Rydberg blockade on a king's graph with vacancies (14 atoms), at detuning Δ = 4

14 atoms sit on a square grid of spacing 1 (dots are empty):
  1  2  3  4  5
  6  7  8  9 10
  . 11 12 13 14
A radius of 1.6 blockades 35 pairs. No such pair may be doubly excited. In units of half the Rabi frequency, H = −Σ σˣᵢ − Δk on the allowed configurations, where k counts excited atoms and Δ = 4. Bound the lowest energy E₀.

Bounds, including those on Hψ/ψ, ⟨k⟩ and the cliques' levels, are rounded outwards (lower ones down, upper ones up). Widths come from the printed bounds.

Keeping the blockade only inside the cliques {1,2,6,7}, {3}, {4,5,9,10}, {8,11,12}, {13,14} enlarges the space, which can only lower the energy. Each clique is then a superatom whose drive grows as √size, with lowest level −(4 + √(16 + 4×4))/2 > −4.829, −(4 + √(16 + 4×3))/2 > −4.646, −(4 + √(16 + 4×2))/2 > −4.45 and −(4 + √(16 + 4×1))/2 > −4.237, so E₀ ≥ −2×4.829 − 4.646 − 4.45 − 4.237 = −22.991.

Off-diagonal elements are ≤ 0, so E₀ ≥ min Hψ/ψ for any ψ > 0 (Barta). The N(k) configurations with k excitations leave at most F(k) atoms free to be excited. Take ψ = 1.64ᵏ. Then Hψ/ψ (last column) is lowest for an excited set that leaves the most free:
k | N | such a set | its free atoms | F | −k/1.64 − 4k − 1.64F ≥
0 | 1 | {} | {1…14} | 14 | −22.96
1 | 14 | {1} | {3,4,5,8…14} | 10 | −21.01
2 | 56 | {5,14} | {1,2,3,6,7,8,11,12} | 8 | −22.34
3 | 73 | {1,3,5} | {11,12,13,14} | 4 | −20.39
4 | 33 | {1,3,5,11} | {13,14} | 2 | −21.72
5 | 4 | {1,3,5,11,13} | {} | 0 | −23.05
So this ψ gives E₀ ≥ −23.05. From above, ψ = 6.2ᵏ weights the rows by N×38.44ᵏ, mostly k = 3 (1.01%), k = 4 (17.49%) and k = 5 (81.49%). The unrounded weights give ⟨k⟩ ≥ 4.804, so E₀ ≤ −(4 + 2/6.2)⟨k⟩ ≤ −20.76.

Now let ψ be any function of k. Barta gives E₀ ≥ −22.28 if every ratio r(k) = ψ(k+1)/ψ(k) has F(k)r(k) ≤ 22.28 − 4k − k/r(k−1). Rounding each down:
  r(0) = 22.28/14 → 1.591
  r(1) = (22.28 − 4 − 1/1.591)/10 → 1.765
  r(2) = (22.28 − 8 − 2/1.765)/8 → 1.643
  r(3) = (22.28 − 12 − 3/1.643)/4 → 2.113
  r(4) = (22.28 − 16 − 4/2.113)/2 → 2.193
and finally 22.28 − 20 − 5/2.193 ≈ 0.000018 ≥ 0. This is a tridiagonal eigenproblem with squared off-diagonals (k+1)F(k) = 14, 20, 24, 16, 10. Rayleigh's upper bound replaces F(k) by its mean (k+1)N(k+1)/N(k), giving 14, 2²×56/14 ≈ 16.0, 3²×73/56 ≈ 11.7, 4²×33/73 ≈ 7.23, 5²×4/33 ≈ 3.03.

Or each excited atom brings its own factor:
atoms | neighbours | factor | true occupation ≈
1 | 1: {2,6,7} | 2.22 | 0.80
5 | 5: {4,9,10} | 3.53 | 0.95
14 | 14: {9,10,13} | 2.22 | 0.80
6 | 6: {1,2,7,11} | 2.22 | 0.13
11 | 11: {6,7,8,12} | 2.22 | 0.46
2 | 2: {1,3,6,7,8} | 0.4 | 0.0002
3 | 3: {2,4,7,8,9} | 3.53 | 0.95
4 | 4: {3,5,8,9,10} | 0.4 | 0.0002
10 | 10: {4,5,9,13,14} | 0.21 | 0.0002
12 | 12: {7,8,9,11,13} | 2.22 | 0.46
13 | 13: {8,9,10,12,14} | 2.22 | 0.13
7 | 7: {1,2,3,6,8,11,12} | 0.14 | <0.0001
8 | 8: {2,3,4,7,9,11,12,13} | 0.21 | 0.0002
9 | 9: {3,4,5,8,10,12,13,14} | 0.14 | <0.0001
Of the 181 configurations, none is worse than the first of these three:
  {7,9} excited, none free: −8 − 2/0.14 ≥ −22.286
  {4,7,14} excited, none free: −12 − 1/0.4 − 1/0.14 − 1/2.22 ≥ −22.094
  {4,7,13} excited, none free: −12 − 1/0.4 − 1/0.14 − 1/2.22 ≥ −22.094
So E₀ ≥ −22.286, against −23.05 with one factor.

Barta's and Rayleigh's bounds, each optimized separately, with parameters counted after symmetry and widths relative to the 1.5388 that driving provably gains below −20:
  ψ(k), from the two tridiagonal eigenvalues (5 parameters): [−22.2796, −20.7856], 97.1%
  a factor per excited atom (14 parameters): [−21.9152, −21.4927], 27%
  × a function of k (18 parameters): [−21.8354, −21.4933], 22%
  × a factor per free atom (29 parameters, 0.1 s): [−21.5696, −21.5349], 2.3%
  × pair factors at distance 2 in the blockade graph (56 parameters, 0.2 s): [−21.5547, −21.5357], 1.2%
  eigenvector (all 181 configurations): [−21.5389, −21.5388]

Eigenvectors also give E₀ ≥ −20.3777 at Δ = 3.75 and −22.7088 at 4.25. By concavity in Δ, the ground state's ⟨k⟩ lies between 4(21.5388 − 20.3777) = 4.6444 and 4(22.7088 − 21.5388) = 4.68. So a measurement finds one of the 4 maximum independent sets with probability ≥ ⟨k⟩ − 4 ≥ 0.6444 (numerically 0.71).